A screened interlayer exciton in a magnetic field

For layers 0.5 apart with screening length r₀ = 1, the attraction is modelled as v = ∫₀^∞ e^(−t) dt/√(r² + 0.25 + t²). In excitonic units the relative motion in the continuum plane has H = −½∇² + V, with V = −v + 0.00125r² for equal masses and zero pseudomomentum in a field B = 0.1. Enclose E, the lowest level with angular momentum m = 3.

Bounds are rounded outwards (lower ones down, upper ones up), and coefficients so as to lower each tangent and raise the parabola. Gaps and percentages come from the printed numbers.

On radial functions, with measure r dr, H = −½(d²/dr² + (1/r)d/dr) + 4.5/r² + V. Near 0, v ≈ 1.184, and far out v ≈ 1/r − 1.125/r³. Since V ≥ −1/r, the Coulomb level with no nodes, n = 7/2, gives E ≥ −1²/(2·3.5²) = −2/49. V is convex in 1/r, so it lies above its tangent at r = 7, 0.1785 − 1.802/r. Hence E ≥ 0.1785 − 1.802²/(2·3.5²) ≥ 0.0459. V is concave in r², so it lies below the parabola −0.1871 + 0.002255r² that touches at r = 7.8. Its frequency is ω = √0.00451, so E ≤ −0.1871 + 4ω ≤ 0.0816.

The positive function ψ = r³ (r + 39)^(81.9) exp(−2.29r) has
  Hψ/ψ = V − 2.62205 + 0.665/r + 194.901/(r + 39) − 3312.855/(r + 39)².
Interval arithmetic shows that this exceeds 0.064 everywhere, so by Barta's theorem E does too.
Some values, each from the unrounded v:
r | r·v | V | tangent | parabola | Hψ/ψ
0.2 | 0.227 | −1.13 | −8.83 | −0.187 | 2.39
0.7 | 0.587 | −0.838 | −2.40 | −0.186 | 0.297
2 | 0.859 | −0.425 | −0.723 | −0.178 | 0.0688
4 | 0.948 | −0.217 | −0.272 | −0.151 | 0.0681
5 | 0.964 | −0.162 | −0.182 | −0.131 | 0.0678
7 | 0.980 | −0.0787 | −0.0789 | −0.0766 | 0.0656
10 | 0.990 | 0.0260 | −0.00170 | 0.0384 | 0.0683
20 | 0.997 | 0.450 | 0.0884 | 0.715 | 0.213
40 | 0.999 | 1.98 | 0.133 | 3.42 | 1.31

Temple's E ≥ ⟨H⟩ − variance/(ρ − ⟨H⟩) needs a floor ρ under all but one level of m = 3. The tangent at r = 8.2, with n = 9/2, gives 0.2487 − 2.336²/(2·4.5²) ≥ 0.1139. Counting nodes in a staircase below V gives ρ = 0.174. The trial φ = r³ (1 + 0.66r)exp(−0.66r) has Hφ = r³ (1.7424 − 0.143748r)exp(−0.66r) + Vφ, so ⟨H⟩ ≈ 0.1452 − 0.1490 + 0.0737 = 0.0699, the first term being kinetic, with variance 6.71e-4. Subtracting 6.71e-4/0.104 gives E ≥ 0.0634.

Lehmann's and Ritz's bounds from r³ (1 + αr)exp(−αr), with a geometric sequence of α chosen afresh in each row. The moments (uncertified) are Ritz's, and the variance is that of the mixture with the highest Temple bound. Gaps are relative to the last ⟨v⟩.
functions | first α | ratio | ⟨r⟩ | ⟨v⟩ | variance | lower | upper | gap/⟨v⟩ | seconds, given the α
1 | 0.66 | – | 7.30 | 0.149 | 6.7e-4 | 0.0634 | 0.0699 | 0.045 | 0.005
2 | 0.75 | 1.2 | 7.27 | 0.147 | 2.8e-4 | 0.0657 | 0.0680 | 0.016 | 0.007
3 | 0.54 | 1.2 | 7.33 | 0.145 | 1.2e-4 | 0.06668 | 0.06753 | 0.0058 | 0.008
5 | 0.5 | 1.2 | 7.29 | 0.146 | 2.5e-5 | 0.06711 | 0.06727 | 0.0011 | 0.01
8 | 0.7 | 1.2 | 7.29 | 0.146 | 1.5e-6 | 0.067230 | 0.067244 | 9.6e-5 | 0.02
12 | 0.3 | 1.2 | 7.29 | 0.146 | 5.5e-8 | 0.06724055 | 0.06724105 | 3.4e-6 | 0.02
17 | 0.4 | 1.2 | 7.29 | 0.146 | 2.1e-8 | 0.06724083 | 0.06724102 | 1.3e-6 | 0.03

So 0.06724083 ≤ E ≤ 0.06724102. Half of the variance comes from r < 7.0 with one function, and from r < 11 with 17. Relative to ⟨v⟩, the earlier lower bounds fall short of the best upper one by 74% (Coulomb), 15% (tangent) and 2.2% (Barta).

Varying r₀:
r₀ | tangent | parabola | lower | upper
0.35 | 0.0436 | 0.0799 | 0.06416 | 0.06417
0.7 | 0.0447 | 0.0806 | 0.06559 | 0.06560
1 | 0.0459 | 0.0816 | 0.06724 | 0.06725
1.4 | 0.0481 | 0.0831 | 0.06974 | 0.06975
2.8 | 0.0558 | 0.0895 | 0.07901 | 0.07903